Classical spins with Kitaev, off-diagonal and Dzyaloshinskii–Moriya terms on the honeycomb lattice, with J₁, K₁, Γ₁ and D₁

The infinite honeycomb lattice consists of the integer points (x, y) with x − y not divisible by 3, with metric R² = x² + xy + y². Each site has a classical unit vector S in three dimensions, and each pair of class 1 has the energy J₁ S·S′ + K₁ S_γS′_γ − Γ₁ n_αn_β(S_αS′_β + S_βS′_α) + D₁ n·(S×S′). For the separation (x, y) from S to S′, n is the shortest integer vector along (x + y, −x, −y), γ is the axis on which n vanishes, and α, β are the axes on which n is not zero.

class | R² | example | pairs per site
1 | 1 | (1,0) to (0,1) | 3/2

Bound the ground-state energy per site, E₀, for (J₁, K₁, Γ₁, D₁) = (−1, 2, 2, −1), (1, −6, −3, −4), (1, −2, −3, −3) and (−4, −5, −2, −3).

Decimal bounds, including those on singular values, are rounded outwards (lower ones down, upper ones up). Gaps come from the printed bounds.

The Luttinger–Tisza method relaxes |S| = 1 on every site to ⟨|S|²⟩ = 1 on average. The energy is then a quadratic form in Fourier modes, so E₀ ≥ min λ(k), where λ is the lowest eigenvalue of Λ = ½ Σ M e^(ik·r), summed over the separations r from one sublattice to another, with M the matrix of a bond S·MS′. Here k·r = ux + vy, and the sublattices are those of (0,1) and (1,0). The nonzero upper entries are
Λ(1x,2x) = (1/2)J₁(e^(i(u−v)) + e^(iv) + e^(−iu)) + (1/2)K₁ e^(i(u−v))
Λ(1x,2y) = (1/2)Γ₁ e^(−iu) + (1/2)D₁(e^(i(u−v)) − e^(iv))
Λ(1x,2z) = (1/2)Γ₁ e^(iv) + (1/2)D₁(e^(i(u−v)) − e^(−iu))
Λ(1y,2x) = (1/2)Γ₁ e^(−iu) − (1/2)D₁(e^(i(u−v)) − e^(iv))
Λ(1y,2y) = (1/2)J₁(e^(i(u−v)) + e^(iv) + e^(−iu)) + (1/2)K₁ e^(iv)
Λ(1y,2z) = (1/2)Γ₁ e^(i(u−v)) + (1/2)D₁(e^(iv) − e^(−iu))
Λ(1z,2x) = (1/2)Γ₁ e^(iv) − (1/2)D₁(e^(i(u−v)) − e^(−iu))
Λ(1z,2y) = (1/2)Γ₁ e^(i(u−v)) − (1/2)D₁(e^(iv) − e^(−iu))
Λ(1z,2z) = (1/2)J₁(e^(i(u−v)) + e^(iv) + e^(−iu)) + (1/2)K₁ e^(−iu)

Symmetric points of the zone, with some exact eigenvalues, are:
k₁ = (0°, 0°): (−3J₁ − K₁ − 2Γ₁)/2, (Γ₁ − 3J₁ − K₁)/2 (×2), (3J₁ + K₁ − Γ₁)/2 (×2), (3J₁ + K₁ + 2Γ₁)/2
k₂ = (120°, 0°): (K₁ − Γ₁ − 3D₁)/2, (Γ₁ − K₁ − 3D₁)/2, (−K₁ − 2Γ₁)/2, (K₁ + 2Γ₁)/2, (K₁ − Γ₁ + 3D₁)/2, (Γ₁ + 3D₁ − K₁)/2
k₃ = (120°, 60°): (−J₁ − K₁ − Γ₁)/2, (J₁ + K₁ + Γ₁)/2, and four more

For (−1, 2, 2, −1), the largest singular value of M is 3 in class 1, so term by term E₀ ≥ −(3/2)·3 = −9/2.
In floating point, λ = −3/2, −3, −3.2321 at the symmetric points. The least found is −3.2321, at k₃. A grid of N steps along each reciprocal period misses at most B(2π/N)²/8, where B sums bounds on Λ's second derivatives in those phases. With B = 23/9, the grids N = 8, 64, 8192 (refined only where needed, in interval arithmetic) each have the least λ = −3.23205, and so prove E₀ ≥ −3.43, −3.2352, −3.2321, in 0.1 s.
Coplanar spins with periods (1,1), (3,−3), pointing along [−919,1256,1256] at (1,0); [1981,−194,−194] at (0,1); [−1981,194,194] at (2,0); [919,−1256,−1256] at (0,2), have energies per site, coupling by coupling, of (−0.2885, −1/3, −1.4552, −1.1550) and E ≤ −3.2320. So −3.2321 ≤ E₀ ≤ −3.2320. Relative to the size of the upper bound, the gaps were 39% (terms) and 0.0031% (Luttinger–Tisza, all from the grid and rounding).

For (1, −6, −3, −4), the largest singular value of M is at most 8.153 in class 1, so term by term E₀ ≥ −(3/2)·8.153 ≥ −12.23.
Here λ = −9/2, −15/2, −8.8856 at the symmetric points. The least found is −8.8856, at k₃. With B = 68/9, the grids N = 8, 64, 8192 each have the least λ = −8.8856, and so prove E₀ ≥ −9.47, −8.8948, −8.8857, in 0.1 s.
Coplanar spins with periods (1,1), (3,−3), pointing along [−147,−32,−32] at (1,0); [−329,410,410] at (0,1); [329,−410,−410] at (2,0); [147,32,32] at (0,2), have energies (−0.10788, −2.18268, −1.07146, −5.52362) and E ≤ −8.8856. So −8.8857 ≤ E₀ ≤ −8.8856. The gaps were 38% (terms) and 0.0011% (Luttinger–Tisza, all from the grid and rounding).

For (1, −2, −3, −3), the largest singular value of M is 5 in class 1, so term by term E₀ ≥ −(3/2)·5 = −15/2.
Here λ = −5/2, −5, −6.5590 at the symmetric points. The least found is −6.5590, at k₃. With B = 14/3, the grids N = 8, 64, 8192 each have the least λ = −6.55895, and so prove E₀ ≥ −6.92, −6.5646, −6.5590.
Coplanar spins with periods (1,1), (3,−3), pointing along [−1993,120,120] at (1,0); [−401,1385,1385] at (0,1); [401,−1385,−1385] at (2,0); [1993,−120,−120] at (0,2), have energies (−0.1415, −0.1167, −2.2315, −4.0692) and E ≤ −6.5589. So −6.5590 ≤ E₀ ≤ −6.5589. The gaps were 14% (terms) and 0.0015% (Luttinger–Tisza, all from the grid and rounding).

For (−4, −5, −2, −3), the largest singular value of M is at most 10.117 in class 1, so term by term E₀ ≥ −(3/2)·10.117 ≥ −15.18.
Here λ = −21/2, −6, −6.9495 at the symmetric points. The least found is −10.5589, at k = (20.4°, 0°). With B = 26/3, the grids N = 8, 64, 8192 have the least λ = −10.5424, −10.5588, −10.55888, and so prove E₀ ≥ −11.22, −10.570, −10.5589, in 0.8 s. The eigenvector there is elliptical, with axis ratio 0.40 on the first sublattice.
Parallel spins along (1,1,1) have energies (−6, −5/2, −2, 0) and E = −21/2. So −10.5589 ≤ E₀ ≤ −21/2. The gaps were 45% (terms) and 0.56% (Luttinger–Tisza).